The 1sσ level of NaH¹¹⁺ at R = 0.8 bohr

An electron in ℝ³ has H = −½Δ − 11/r_A − 1/r_B in atomic units, with A and B fixed 0.8 apart. In ξ = (r_A+r_B)/0.8 and η = (r_B−r_A)/0.8, 1sσ has axial angular momentum m = 0, no node in ξ and no node in η. We enclose the 1sσ eigenvalue E.

Bounds are rounded outwards (lower ones down, upper ones up). Gaps and percentages come from the printed numbers, unless stated otherwise.

At R = 0 the level is the 1s state of charge 12, at −72. At large R, 1sσ becomes A's n = 1 parabolic state with n₁ = 0, n₂ = 0, at −121/2. The multipole series −121/2 − 1/R estimates −61.75000, without proof.

With E = −(25/8)p², 2r_Ar_B(H−E) splits into
X = −∂(ξ²−1)∂ + p²(ξ²−1) − 9.6ξ on ξ > 1 and Y = −∂(1−η²)∂ + p²(1−η²) − 8η on |η| < 1.
Let α be X's lowest eigenvalue, and β Y's lowest. Both grow with p, and they cancel at the p of 1sσ. So any p and λ with α ≥ λ ≥ −β prove E ≥ −(25/8)p², and the reverse inequalities prove the reverse.

For a lower bound take p = 4.45 and λ = −0.79, and put ν = 9.6/2p = 96/89 and x = 8.9(ξ−1). Expand in Laguerre functions, f = e^(−x/2) Σ cₖLₖ(x). X is the diagonal 17.8(k+1/2) − ν(ν−1) − 9.6, plus D†D with D = x d/dx + x/2 − 7/89. D†D is a sum of squares that link neighbouring k. Dropping the squares that reach k ≥ 2 can only lower X + 0.79. It leaves a diagonal tail ≥ 35.6 and this form, exact in the proof and rounded here:
0.005162c₀² + 17.81c₁² + (0.07865c₀ + c₁)².
Gaussian elimination, here and below on the exact form, gives the pivots 0.0113 (c₀), 18.3 (c₁). Each negative one counts an eigenvalue under λ, and with no negative pivot, α ≥ −0.79.

On series Σ (2l+1)uₗPₗ(η) of Legendre polynomials, Y − 0.79 has the form Σ [(2l+1)(l²+l−8.79)uₗ² + 8(l+1)(uₗ−uₗ₊₁)² + 19.8025(l+1)(l+2)(uₗ−uₗ₊₂)²/(2l+3)]. Dropping the squares that reach l ≥ 8 leaves a tail ≥ 63.21 and this symmetric 8×8 band matrix:
l | diagonal | to l+1 | to l+2 | pivot
0 | 12.41 | −8 | −13.20 | 12.4
1 | 27.39 | −16 | −23.76 | 22.2
2 | 73.20 | −24 | −33.95 | 32.1
3 | 146.2 | −32 | −44.01 | 42.5
4 | 260.8 | −40 | −54.01 | 54.8
5 | 429.3 | −48 | −63.98 | 84.5
6 | 589.7 | −56 | – | 178
7 | 828.1 | – | – | 581
With no negative pivot, β ≥ 0.79 and E ≥ −(25/8)(4.45)² ≥ −61.89.

For an upper bound keep every square, but set the coefficients with k ≥ 2 or l ≥ 8 to zero, which can only raise α and β. At p = 4.43, λ = −0.8 and ν = 480/443, X + 0.8 gives
−0.03050c₀² + 17.69c₁² + (0.08352c₀ + c₁)² + (−0.9165c₁)²,
which is about −0.024 at (c₀, c₁) = (1, 0), so α < −0.8. Y − 0.8 gives Σ [(2l+1)(l²+l−8.8)uₗ² + 8(l+1)(uₗ−uₗ₊₁)² + 19.6249(l+1)(l+2)(uₗ−uₗ₊₂)²/(2l+3)], which is about −11 at (u₀, u₁, u₂, u₃, u₄, u₅, u₆, u₇) = (28, 22, 13, 7, 3, 1, 0, 0). So β < 0.8 and E < −61.32.

Keeping N Laguerre and L Legendre terms, and tuning p, gives these bounds on E. The spreads are the distances between the two bounds on α, and on β, at the true p.
N | L | α spread | β spread | lower | upper | gap/(−E) | time
0 | 0 | – | – | −236 | none | – | 5 ms
2 | 2 | 1×10⁻⁵ | 13 | −195 | −38 | 254% | 9 ms
2 | 4 | 1×10⁻⁵ | 3 | −95.4 | −58.2 | 60% | 7 ms
2 | 6 | 1×10⁻⁵ | 0.2 | −63.0 | −61.6 | 2.3% | 8 ms
2 | 8 | 1×10⁻⁵ | 0.003 | −61.767 | −61.749 | 0.029% | 7 ms
2 | 10 | 1×10⁻⁵ | 1×10⁻⁵ | −61.75058 | −61.75038 | 0.00032% | 7 ms
3 | 12 | 1×10⁻⁷ | 3×10⁻⁸ | −61.7503960 | −61.7503948 | 1.9×10⁻⁶% | 7 ms
The first row, with no squares, solves 2p + 4.8/p − 23.04/p² = 17.6. With long cuts but one whole group of squares omitted, the bound is −150 without p²(1−η²) (143% too low), −68.5 without 8(1−η) (11% too low) and −61.792 without D†D (0.067% too low).

Uncertified, the eigenfunctions of X and Y for 1sσ have ⟨ξ⟩ = 1.113, ⟨ξ²⟩ = 1.253, ⟨η⟩ = 0.886 and ⟨η²⟩ = 0.798. So ⟨1/r_A⟩ = (5/2)(1.113 + 0.886)/(1.253 − 0.798) = 11.0, ⟨1/r_B⟩ = (5/2)(1.113 − 0.886)/(1.253 − 0.798) = 1.25. Their unrounded values give ⟨−½Δ⟩ = 60.5 and, by the virial theorem, dE/dR = 1.6.

Changing B's charge at R = 0.8, cuts that reach a gap of 0.01% before rounding give:
Z_B | p | N | L | E
0 | 4.4 | 1 | 9 | [−60.502, −60.499]
0.25 | 4.4 | 1 | 9 | [−60.817, −60.812]
0.5 | 4.4 | 2 | 9 | [−61.127, −61.125]
0.75 | 4.4 | 2 | 9 | [−61.440, −61.437]
1 | 4.4 | 2 | 9 | [−61.752, −61.750]
1.25 | 4.5 | 2 | 9 | [−62.065, −62.063]
1.5 | 4.5 | 2 | 9 | [−62.378, −62.375]
The lowest m = 0 level is concave in Z_B, with slope −⟨1/r_B⟩, so the chords beside 1 prove 1.24 ≤ ⟨1/r_B⟩ ≤ 1.26.